The lowest σ level of BLi⁷⁺ at R = 0.15, by local energies

In atomic units and in the 3D continuum, one electron has h = −∇²/2 − 5/r₁ − 3/r₂, with the two centres fixed 0.15 apart. Bound its lowest energy E.

Final and intermediate bounds are rounded outwards (lower ones down, upper ones up), with their coefficients and those of P rounded in the safe direction. Gaps come from the printed bounds.

1. The united atom. Giving the centres 5/8 and 3/8 of the kinetic energy makes h an average of two atoms of charge 8: E ≥ −8²/2 = −32.

2. Separation. Put ξ = (r₁ + r₂)/0.15, η = (r₂ − r₁)/0.15, x = (1 − η)/2 and ψ = (ξ + c)^σ·e^(βη − pξ)P(x), with σ = 1.2/(2p) − 1. Then hψ/ψ + 2p²/0.15² = (GP/P − f)/(2r₁r₂), where y = 1/(ξ + c),
f = σ[2pc + σ + 1 − 2(p(c² − 1) + cσ)y + (σ − 1)(c² − 1)y²] and GP = x(1 − x)(4(p² − β²)P + 4βP′ − P″) + (1 − 2x)((2β − 0.3)P − P′).
By Barta's inequality, P > 0 and GP ≥ P·max f prove that h is at least −2p²/R², with R the distance between the centres. P comes from the power series, and a polynomial is nonnegative on [0, 1] if its coefficients' running sums are.
At p = 0.559, σ = 1.2/1.118 − 1 ≈ 0.073345, and c = 0.95 gives f ≤ 0.1567 − 0.0022y + 0.0067y² ≤ 0.1574 for 0 < y ≤ 1/1.95.
With β = 0.2, P = 1 − 0.06x + 0.18x² has GP − 0.1574P = 0.0026 + 0.005368x + 0.26234856x² − 0.06241824x³ − 0.19618632x⁴, with running sums 0.0026, 0.007968, 0.27031656, 0.20789832, 0.011712.
So E ≥ −2·0.559²/0.15² ≥ −27.7761.
At p = 0.555, σ = 1.2/1.11 − 1 ≈ 0.081081, and c = 0.95 gives f ≤ 0.1732 − 0.0037y + 0.0073y² ≤ 0.1733 for 0 < y ≤ 1/1.95.
With β = 0.2, P = 1 − 0.074x + 0.167x² + 0.02x³ has GP − 0.1733P = 0.0007 + 0.0023242x − 0.0004765x² + 0.2443101x³ − 0.2095987x⁴ − 0.021442x⁵, with running sums 0.0007, 0.0030242, 0.0025477, 0.2468578, 0.0372591, 0.0158171.
So E ≥ −2·0.555²/0.15² = −27.38.
At p = 0.5524, σ = 1.2/1.1048 − 1 ≈ 0.086169, and c = 0.947 gives f ≤ 0.18375 − 0.00423y + 0.00813y² ≤ 0.18375 for 0 < y ≤ 1/1.947.
With β = 0.2, P = 1 − 0.0838x + 0.1582x² + 0.0137x³ + 0.0105x⁴ has GP − 0.18375P = 0.00005 + 0.00016129x + 0.000110851248x² + 0.00003372068x³ + 0.05384637572x⁴ − 0.039093865728x⁵ − 0.01113612192x⁶, with running sums 0.00005, 0.00021129, 0.000322141248, 0.000355861928, 0.054202237648, 0.01510837192, 0.00397225.
So E ≥ −2·0.5524²/0.15² ≥ −27.1241.
At p = 0.552, σ = 1.2/1.104 − 1 ≈ 0.086957, and c = 0.946 gives f ≤ 0.18534 − 0.00421y + 0.00835y² ≤ 0.18539 for 0 < y ≤ 1/1.946.
With β = 0.2, P = 1 − 0.08539x + 0.15675x² + 0.01267x³ + 0.00972x⁴ + 0.00157x⁵ has GP − 0.18539P = 0.0000154521x + 0.00004681926x² + 0.00007781494x³ − 0.00007220008x⁴ + 0.0170744305x⁵ − 0.0152233504x⁶ − 0.00166234112x⁷, with running sums 0, 0.0000154521, 0.00006227136, 0.0001400863, 0.00006788622, 0.01714231672, 0.00191896632, 0.0002566252.
So E ≥ −2·0.552²/0.15² = −27.0848.

3. A trial state. Take e^(−0.53ξ)Y with Y = 1 + 0.16η + 0.06η². The volume element is (ξ² − η²)dξ dη. So for charges Z₁ and Z₂ and a decay rate w in ξ, ⟨h⟩ = 2⟨w²(ξ² − 1) + (1 − η²)Y′²/Y² − R(Z₁ + Z₂)ξ − R(Z₁ − Z₂)η⟩/(R²⟨ξ² − η²⟩), with separate averages over ξ and η. The weight e^(−1.06ξ) on ξ > 1 gives ⟨ξ⟩ = 103/53 and ⟨ξ²⟩ = 13109/2809. Also
Y² = 1 + 0.32η + 0.1456η² + 0.0192η³ + 0.0036η⁴ and (1 − η²)Y′² = 0.0256 + 0.0384η − 0.0112η² − 0.0384η³ − 0.0144η⁴.
The weight Y² has mean 39347/37500 on |η| < 1, and gives ⟨η⟩ = 592/5621, ⟨η²⟩ ≈ 0.345929441 and ⟨(1 − η²)Y′²/Y²⟩ = 712/39347. So
⟨h⟩ ≈ 2(0.53²·3.66678533 + 0.0180954075 − 1.2·1.94339623 − 0.3·0.105319338)/(0.15²(4.66678533 − 0.345929441)), and ⟨h⟩ ≤ −27.0641.

Result: −27.0848 ≤ E ≤ −27.0641. Relative to the trial state's total binding, 27.0641, the gaps are 18.2% (united atom), 2.6% (P of degree 2), 1.2% (P of degree 3), 0.22% (P of degree 4) and 0.076% (P of degree 5). Numerical separation gives −27.0685 (uncertified), 0.0163 above the lower bound and 0.0044 below the upper. At p = 0.552, the best functions of ξ and η would have max f ≈ 0.184991 and min GP/P ≈ 0.185789 (uncertified), where the proof has 0.18539 for both.
With the centres' own energy 15/0.15, the total lies between 72.9152 and 72.9359, at least 85.4152 above the separated limit −25/2.